N-representability conditions beyond T1 and T2: one B=C bond and one empty orbital of the molecule B=C with its B–C bond stretched to 2.35 Å

The molecule CH₃B (SMILES B=C), with its B–C bond stretched from 1.38 to 2.35 Å. It lies in the yz plane. We keep 4 electrons in 5 atom-centred combinations of RHF/6-31G* orbitals, and freeze the other 10. They are 1 = sp(B→C), 2 = sp(C→B), 3 = px(B), 4 = px(C), 5 = py(B).

H = Σ h_pq E_pq + ½ Σ (pq|rs)(E_pq E_rs − δ_qr E_ps), where E_pq = a_p†a_q + b_p†b_q, and a and b annihilate up and down electrons. Our bounds are for this finite model, defined by these rounded integrals, with h_pq = h_qp, (pq|rs) = (qp|rs) = (rs|pq) and all others zero. All energies are in millihartree.
h11 = −1423, h22 = −1495, h33 = −1133, h44 = −1322, h55 = −1136, h12 = −145, h34 = −15
(11|11) = 562, (11|22) = 326, (11|33) = 448, (11|44) = 265, (11|55) = 454, (22|22) = 680, (22|33) = 247, (22|44) = 529, (22|55) = 245, (33|33) = 467, (33|44) = 212, (33|55) = 425, (44|44) = 542, (44|55) = 208, (55|55) = 482
(12|12) = 8, (13|13) = 72, (14|14) = 2, (15|15) = 72, (23|23) = 1, (24|24) = 40, (25|25) = 1, (34|34) = 3, (35|35) = 25
(11|12) = −1, (11|34) = −7, (22|12) = −18, (22|34) = −9, (33|12) = −2, (33|34) = −11, (44|12) = −17, (44|34) = −9, (55|12) = −2, (55|34) = −10
(12|34) = 3, (13|14) = 2, (13|23) = 3, (13|24) = 9, (14|23) = 1, (14|24) = 2, (15|25) = 2, (23|24) = 1, (35|45) = −1

We want a narrow window on the energy E of the lowest singlet. What should we reach for if even the three-index conditions T1 and T2 aren't enough? The variational 2-RDM (two-electron reduced density matrix) lower bound, or bootstrap, is a semidefinite program. Its unknowns are the one- and two-body moments (expectation values), and it minimizes ⟨H⟩ under conditions that the true state meets. The moments that it finds, the minimizer, need not be those of any state. They can be taken real, and averaged over spin rotations and the changes of orbitals' signs that leave H unchanged. We start with the sum rules ⟨N⟩ = 4, ⟨E_pq N⟩ = 4⟨E_pq⟩ and ⟨S²⟩ = 0, and with ⟨O†O⟩ ≥ 0 for every O that removes two electrons (the P condition), adds two (Q) or moves one (G). Once we have added the three-index conditions, we set a target for the gap. At each step we try several further conditions, and keep the cheapest that meets the target, or else the cheapest that gains at least half as much as the best.

For orbital 1, say, α1 = a1†a1, β1 = b1†b1, α1′ = 1 − α1, n1 = E11, q1 = n1 − 1, S1 is its spin, and s1 and d1 project on single and double occupation. A configuration lists the number of electrons in each orbital. The upper bound comes from a trial state, here the lowest singlet eigenvector, at −3675.150. Its main configurations, with their weights rounded down, are 11110 59.8%, 20110 14.8%, 02110 10.2%, 20020 6.2%, 11020 5.4%, 11200 1.5%. Numbers are computed in floating point unless they are called proved. Proved bounds are rounded outwards. Unproved energies and gains can be off by 1 in their last digit, as we round them so that they add up. Working uses the printed numbers, an expectation value given without working uses the unrounded moments, and a 0 may be a small number rounded.

P, Q and G give −3683.321, which leaves a gap of 8.171. We show a few of the moments, rounded, in units of 10⁻⁴. We mostly pick ones that differ a lot from the trial state's, or that a test below depends on.
moment | meaning | trial state | minimizer
d5 | py(B) doubly occupied | 24 | 132
n5 | electrons in py(B) | 49 | 708
q1q2 | excess electrons in sp(B→C) times excess electrons in sp(C→B) | −3230 | −3288
S4·S5 | spin correlation of px(C) and py(B) | 0 | −528
E31² | a pair from sp(B→C) to px(B) | −192 | −452
E51² | a pair from sp(B→C) to py(B) | −450 | −1079
E51E52 | electrons from sp(B→C) to py(B) and from sp(C→B) to py(B) | −504 | −1187
Against the trial state, the minimizer changes the terms of H that move no electrons by −4.67. Among the others, it saves most on moving a pair from sp(B→C) to py(B) (−4.53), then a pair from sp(B→C) to px(B) (−1.87).

Erdahl's T1 condition is ⟨O†O + OO†⟩ ≥ 0 for any sum O of products of three annihilators. The three-body terms cancel. T2 is like T1, but for products of a creator followed by two annihilators. The negative eigenvalues of the whole T1 matrix, over spin orbitals, add up to −1690 in those units, with most weight on products of the orbitals 125 (13%), 122 (13%), 144 (11%) and 112 (11%). Those of T2 add up to −12656, led by 5†45 (5%), 3†12 (4%), 5†12 (3%) and 1†12 (3%).

To find the numbered tests, we scan thousands of simple inequalities at the minimizer, and pick a few that it breaks, favouring short ones with a large estimated gain.

(1) This tests the amplitude for moving two electrons from sp(B→C) and sp(C→B) to py(B) with the T1 operators u = a1a2b2, v = a1a4b4 and w = a2a5b5, writing (u,v) for ⟨u†v + vu†⟩.
(u,u) = ⟨α1α2β2 + α1′α2′β2′⟩ = ⟨1 − α1 − α2 − β2 + α1α2 + α1β2 + α2β2⟩ = 10000 − 5546 − 4393 − 4393 + 32 + 3263 + 1039 = 2
(v,v) = ⟨α1α4β4 + α1′α4′β4′⟩ = ⟨1 − α1 − α4 − β4 + α1α4 + α1β4 + α4β4⟩ = 10000 − 5546 − 5514 − 5514 + 2905 + 3614 + 1304 = 1249
(w,w) = ⟨α2α5β5 + α2′α5′β5′⟩ = ⟨1 − α2 − α5 − β5 + α2α5 + α2β5 + α5β5⟩ = 10000 − 4393 − 354 − 354 + 178 + 132 + 132 = 5341
(u,v) = ⟨a4†b4†b2a2⟩ = −168
(u,w) = ⟨−a5†b5†b2a1⟩ = 593
(v,w) = 0
For O = 11u + v − w, (O,O) = 121(2) + 1249 + 5341 + 22(−168) − 22(593) − 2(0) = −9910, which is impossible. The trial state gives 3696.

(2) W = S4·S5 − S1·S5 vanishes unless py(B) has an unpaired electron. If only orbital 4 has one too, W ≥ −¾, and if only 1 has, W ≥ −¼. If both have, W is 0 in the quartet and ±½√3 in the doublets. So, rounding down, W ≥ −⅞ s5.
⟨⅞ s5 + S4·S5 − S1·S5⟩ = ⅞(443) + (−528) − 129 ≈ −269, which is impossible. The trial state gives 0.

T2′ extends T2 by letting each of its two squares add its own single annihilators, on any of the same orbitals, to O.
Adding all of T1, which costs 875, leaves 3.279. Adding all of T2′ as well, which costs 10455, leaves 0.738.

Step 1. Together they give −3675.888, which leaves a gap of 0.738. We set a target of 0.04.
moment | meaning | trial state | minimizer
n5 | electrons in py(B) | 49 | 93
q3n5 | excess electrons in px(B) times electrons in py(B) | −22 | −83
S4·S5 | spin correlation of px(C) and py(B) | 0 | −18
E43 | an electron from px(B) to px(C) | 6091 | 6118
E51² | a pair from sp(B→C) to py(B) | −450 | −505
Against the trial state, the minimizer changes the terms of H that move no electrons by −1.03. Among the others, it saves most on moving a pair from sp(B→C) to py(B) (−0.40), then an electron from px(B) to px(C) (−0.25).

We can ask that a few orbitals have a positive reduced density matrix, with only the electron numbers and spins that the other orbitals can complete. Its higher moments are new unknowns, shared with any other condition on those orbitals.
A condition's cost is its number of Lagrange multipliers: one for an equation or inequality, and r(r + 1)/2 for each spin block with r rows, which makes 1000 for P, Q and G. Its least eigenvalue is that of its matrix at the current minimizer, in the moments' units, with a row for each distinct product of operators. Its gain is the rise in the bound when we add it and solve again. A density matrix has a row for each allowed state. Higher moments are chosen to make the least eigenvalue as large as possible, even where kept conditions share them.
To search for good orbitals for a type and size of condition, we find its least eigenvalue on up to 20 sets, and try those where it is lowest.
condition | cost | least eigenvalue | gain
density matrix of {1,2,4} | 91 | −0.70 | 0.274
density matrix of {1,2,3,4} | 475 | −1.3 | 0.650
density matrix of {1,2,3,5} | 475 | −0.53 | 0.454
density matrix of {1,3,4,5} | 475 | −0.77 | 0.379
density matrices of all triples | 910 | −0.73 | 0.628
We keep the density matrix of {1,2,3,4}, and the gap falls to 0.088.

Step 2. The unit is now 10⁻⁵.
moment | meaning | trial state | minimizer
n5 | electrons in py(B) | 489 | 592
q3n5 | excess electrons in px(B) times electrons in py(B) | −220 | −399
S4·S5 | spin correlation of px(C) and py(B) | 0 | −28
E51² | a pair from sp(B→C) to py(B) | −4503 | −4697
E53² | a pair from px(B) to py(B) | 174 | 136

The Brillouin conditions are ⟨[H, E_pq]⟩ = 0, which holds in any eigenstate.
condition | cost | least eigenvalue | gain
Brillouin conditions | 10 | – | 0.000
density matrix of {1,2,5} | 91 | −0.65 | 0.007
density matrix of {1,2,3,5} | 475 | −2.1 | 0.087
density matrix of {1,3,4,5} | 475 | −2.1 | 0.083
density matrix of {2,3,4,5} | 475 | −1.9 | 0.071
density matrices of all triples | 910 | −1.7 | 0.051
We keep the density matrix of {1,2,3,5}, and the gap falls to 0.001.

These two additions cost 950, and meet the target. Leaving out each addition in turn would lose 0.283 and 0.087. With our additions but without T2′, the gap would be 0.003.

For the conditions that we kept, the Lagrange multipliers write H as a constant plus terms with nonnegative expectation values (a sum-of-squares certificate, too long to print). Rounding them and the trial state, checking in exact arithmetic and rounding the result outwards proves −3675.152 ≤ E ≤ −3675.149.
Evaluating the certificate in the trial state shows where the remaining gap is, rounded so as to add up: 0.001 in all of T1. The other conditions have under 0.001 each.